Partition function of an Ising spin glass on the Grötzsch graph

Spins σ = ±1 on sites a to k have H = −ΣJσσ′ over 20 bonds.
J = 1: ab, ad, ag, bc, bh, cg, cj, de, dj, fk, hk, jk
J = −1: ai, bf, ce, df, eh, ei, gk, ik
Bound ln Z at kT = 1.

Bounds are rounded outwards (lower ones down, upper ones up), and the gaps between them come from the printed numbers.

As a trial state, keep only the tree ab, ad, ag, ai, bc, cj, df, eh, hk, jk. Correlations multiply along it, with t = tanh(1) = 0.7616, so the other bonds' J⟨σσ⟩ are: bf via ad, t³; bh via cjk, t⁴; ce via jkh, t⁴; cg via ba, t³; de via abcjkh, −t⁷; dj via abc, t⁴; ei via hkjcba, −t⁷; fk via dabcj, −t⁶; gk via abcj, −t⁵; ik via abcj, t⁵. Gibbs–Bogoliubov adds (2t³ + 3t⁴ − t⁶ − 2t⁷)/T to 11 ln 2 + 10 ln cosh(1), so ln Z ≥ 13.362. Retuning the tree's correlations gives 13.875, with jk moving most, to 0.49.

If a random tree contains each bond with probability ρ, then H is the mean of tree models with couplings J/ρ, and convexity bounds ln Z from above. With the two trees
ab, ag, bf, bh, cg, de, ei, hk, ik, jk
ad, ai, bc, ce, cj, df, dj, eh, fk, gk
equally likely, ln Z ≤ 11 ln 2 + 10 ln cosh(2) ≤ 20.875. Over all 38,642 spanning trees, ρ is the effective resistance: 66/139 on ab, ad, bc, ce, de; 69/139 on fk, gk, hk, ik, jk; 143/278 on ag, ai, bf, bh, cg, cj, df, dj, eh, ei. That gives 20.877.

Any n sites can hold Σρ ≤ n − 1, and within that limit the best ρ evens out |J|/ρ. The densest part is the whole graph, with Σ|J| = 20 for ten tree bonds. So ln Z ≤ 11 ln 2 + 10 ln cosh(2) ≤ 20.875, whatever the signs.

Splitting Z by the relative signs of some spins merges them into one, which feels the sum of their fields. Each line bounds one branch's ln Z with its own best ρ, after any constant ΣJσσ′/T among the merged spins.
e = j: field 2d − h − i + k; 10 ln 2 + 9 ln cosh(2) ≤ 18.8565
e = −j: field −2c − h − i − k; 10 ln 2 + 9 ln cosh(2) ≤ 18.8565
e = j = k: field 2d + f − g − 2i; 1 + 9 ln 2 + 7 ln cosh(2) + ln cosh(1) ≤ 16.9472
e = j = −k: field 2d − f + g − 2h; −1 + 9 ln 2 + 7 ln cosh(2) + ln cosh(1) ≤ 14.9472
e = −j = k: field −2c + f − g − 2i; −1 + 9 ln 2 + 7 ln cosh(2) + ln cosh(1) ≤ 14.9472
e = −j = −k: field −2c − f + g − 2h; 1 + 9 ln 2 + 7 ln cosh(2) + ln cosh(1) ≤ 16.9472
e = j = k = a: field b + 3d + f − 3i; 1 + 8 ln 2 + 2 ln cosh(3) + 2 ln cosh(2) + 3 ln cosh(1) ≤ 15.116
e = j = k = −a: field −b + d + f − 2g − i; 1 + 8 ln 2 + ln cosh(2) + 4 ln cosh(7/4) + 2 ln cosh(1) ≤ 13.085
e = j = −k = a: field b + 3d − f + 2g − 2h − i; −1 + 8 ln 2 + ln cosh(3) + 3 ln cosh(7/3) + 2 ln cosh(2) + ln cosh(1) ≤ 14.887
e = j = −k = −a: field −b + d − f − 2h + i; −1 + 8 ln 2 + 4 ln cosh(2) + 3 ln cosh(1) ≤ 11.147
e = −j = k = a: field b − 2c + d + f − 3i; −1 + 8 ln 2 + ln cosh(3) + 4 ln cosh(2) + 2 ln cosh(1) ≤ 13.023
e = −j = k = −a: field −b − 2c − d + f − 2g − i; −1 + 8 ln 2 + 2 ln cosh(5/2) + 3 ln cosh(2) + 2 ln cosh(1) ≤ 13.015
e = −j = −k = a: field b − 2c + d − f + 2g − 2h − i; 1 + 8 ln 2 + 4 ln cosh(5/2) + 2 ln cosh(2) + ln cosh(1) ≤ 16.884
e = −j = −k = −a: field −b − 2c − d − f − 2h + i; 1 + 8 ln 2 + 3 ln cosh(7/3) + 2 ln cosh(2) + 2 ln cosh(1) ≤ 15.012
The table sums Z over these branches and those of further splits, giving each its own retuned tree for the lower bound. The spins are picked greedily for the upper bound, in an untimed search. Gaps are relative to ln Z − 11 ln 2, which by enumeration is 7.070.
spins merged | ln Z ≥ | ln Z ≤ | gap | time
ej | 14.291 | 19.550 | 74% | 0.09 s
ejk | 14.593 | 17.768 | 45% | 0.2 s
ejka | 14.656 | 17.308 | 38% | 0.3 s
ejkab | 14.688 | 15.199 | 7.2% | 0.3 s
ejkabc | 14.691 | 14.977 | 4.0% | 0.4 s
ejkabcd | 14.695 | 14.696 | 0.014% | 0.1 s

Of ten rings of 4 bonds, agki, bfkh, cedj, cgkj, dfkj and ehki are frustrated; of 31 rings of 5 bonds, 18 are frustrated. Enumeration gives the levels −12 (×8), −10 (×36), −8 (×80), −6 (×148), … and ln Z = 14.695. Bethe's choice ρ = 1 gives 16.300, which the bounds already show to be too high. At other temperatures, without branching, ln Z is bounded as follows.
T | tree ≥ | exact | reweighted ≤
4 | 7.94 | 8.23 | 8.83
2 | 9.09 | 9.86 | 11.97
1/2 | 25.45 | 26.16 | 40.70
1/4 | 49.38 | 50.08 | 80.70